The second electron miniband of a GaAs/AlGaAs superlattice with four layers in 7.8 nm

At zero in-plane momentum, an electron's envelope u(z) has H = −(d/dz) p (d/dz) + V, with p = (38.1/m) meV nm² for a relative mass m. These model layers repeat without end:

layer | material | d (nm) | V (meV) | m
1 | Al0.4Ga0.6As | 0.8 | 330 | 0.1
2 | GaAs | 2.5 | 0 | 0.067
3 | Al0.4Ga0.6As | 1 | 330 | 0.1
4 | Al0.1Ga0.9As | 3.5 | 85 | 0.075

Enclose miniband 2 for all Bloch vectors, in meV.

All bounds are rounded outwards (lower ones down, upper ones up). Widths, gaps and percentages come from the printed bounds.

A free (Neumann) cut lets u jump, so it can only lower the levels. A hard (Dirichlet) one forces u = 0, and can only raise them. Neither leaves any dependence on the Bloch vector. Cutting all four interfaces leaves boxes with levels V + p(jπ/d)², from j = 0 if free and j = 1 if hard. Here p ≈ 381.0, 568.66, 381.0, 508.0 and pπ²/d² ≈ 5875, 898.0, 3760, 409.3. Rounded outwards, the free levels start 0, 85, 330 and the hard ones 495, 898, 1723.

Cutting through the middles of layers 1 and 3 leaves two wells.

between layers | lowest free levels ≥ | lowest hard levels ≤
1 and 3 | 79.6, 642.5 | 402.8, 1679.9
3 and 1 | 129.9, 436.4 | 318.4, 1031.9

Sorted, these put miniband 2 in [129.9, 402.8] and miniband 3 above 436.4, which proves a gap between them.

Each level is certified by a count. A layer's solution with end values u and w gives ⟨H − E⟩ = a(u² + w²) − 2buw, where q = √(|E − V|/p), a = pq cot qd and b = pq/sin qd (hyperbolic if E < V). Adding these forms gives an exact Schur complement, a cyclic matrix in which neighbouring interfaces couple by −b (the last by +b if u is antiperiodic). So the levels below E number Σ ⌊qd/π⌋, over layers with E > V, plus that matrix's negative pivots (Wittrick–Williams).

By Floquet theory the bottom of miniband 2 is the second antiperiodic level. At E = 200.7, with p and q unrounded in the later columns:

layer | E − V | q | qd | a | b
1 | −129.3 | 0.5826 | 0.466 | 510.241 | 459.437
2 | 200.7 | 0.5941 | 1.485 | 28.984 | 339.071
3 | −129.3 | 0.5826 | 0.583 | 423.155 | 360.274
4 | 115.7 | 0.4772 | 1.670 | −24.211 | 243.643

From the interface before layer 1, the diagonal is 486.030, 539.225, 452.139, 398.944 and the corner entry 243.643. These rounded entries have pivots 486, 105, −644, 0.38, of the same signs as the exact ones, so the count is 0 + 1 = 1 and the bottom is above 200.7.

The top of miniband 2 is the second periodic level. At E = 349.9:

layer | E − V | q | qd | a | b
1 | 19.9 | 0.2285 | 0.183 | 470.93 | 478.91
2 | 349.9 | 0.7844 | 1.961 | −183.48 | 482.33
3 | 19.9 | 0.2285 | 0.229 | 374.34 | 384.34
4 | 264.9 | 0.7221 | 2.527 | −520.22 | 636.56

From the interface before layer 1, the diagonal is −49.29, 287.45, 190.86, −145.88 and the corner entry −636.56. These rounded entries have pivots −49.3, 4941, 144, −2.6, of the same signs as the exact ones, so the count is 0 + 2 = 2 and the top is below 349.9.

Bisecting on the same count gives the levels for each choice of cut:

cut at | bottom ≥ | top ≤ | excess over the last row's width | time
every interface | 85 | 898 | 445% | –
every barrier | 129.9 | 402.8 | 83% | 0.3 s
middle of layer 1 only | 181 | 353 | 15% | 68 ms on average
middle of layer 2 only | 166 | 514 | 133% | –
middle of layer 3 only | 192 | 352 | 7.3% | –
middle of layer 4 only | 199 | 514 | 111% | –
no cut | 200.76 | 349.82 | – | 57 ms

The free cut in layer 1 loses about 20 at the bottom. Adding γu² just after it and subtracting γu² just before it changes nothing in the uncut crystal, but makes the bound 198.12 at γ = −230, 200.76 at γ = −460 and 198.87 at γ = −930 meV nm. These γ are chosen from the uncut crystal's edge state, as about half, once and twice its p(du/dz)/u ≈ −463 there.

With no cut, the bottom is also at most 200.77 and the top at least 349.81, so the width lies in [149.04, 149.06]. Miniband 1 ends in [165.46, 165.47], so the gap below lies in [35.29, 35.31]. Miniband 3 starts in [513.52, 513.53], so the gap above lies in [163.70, 163.72].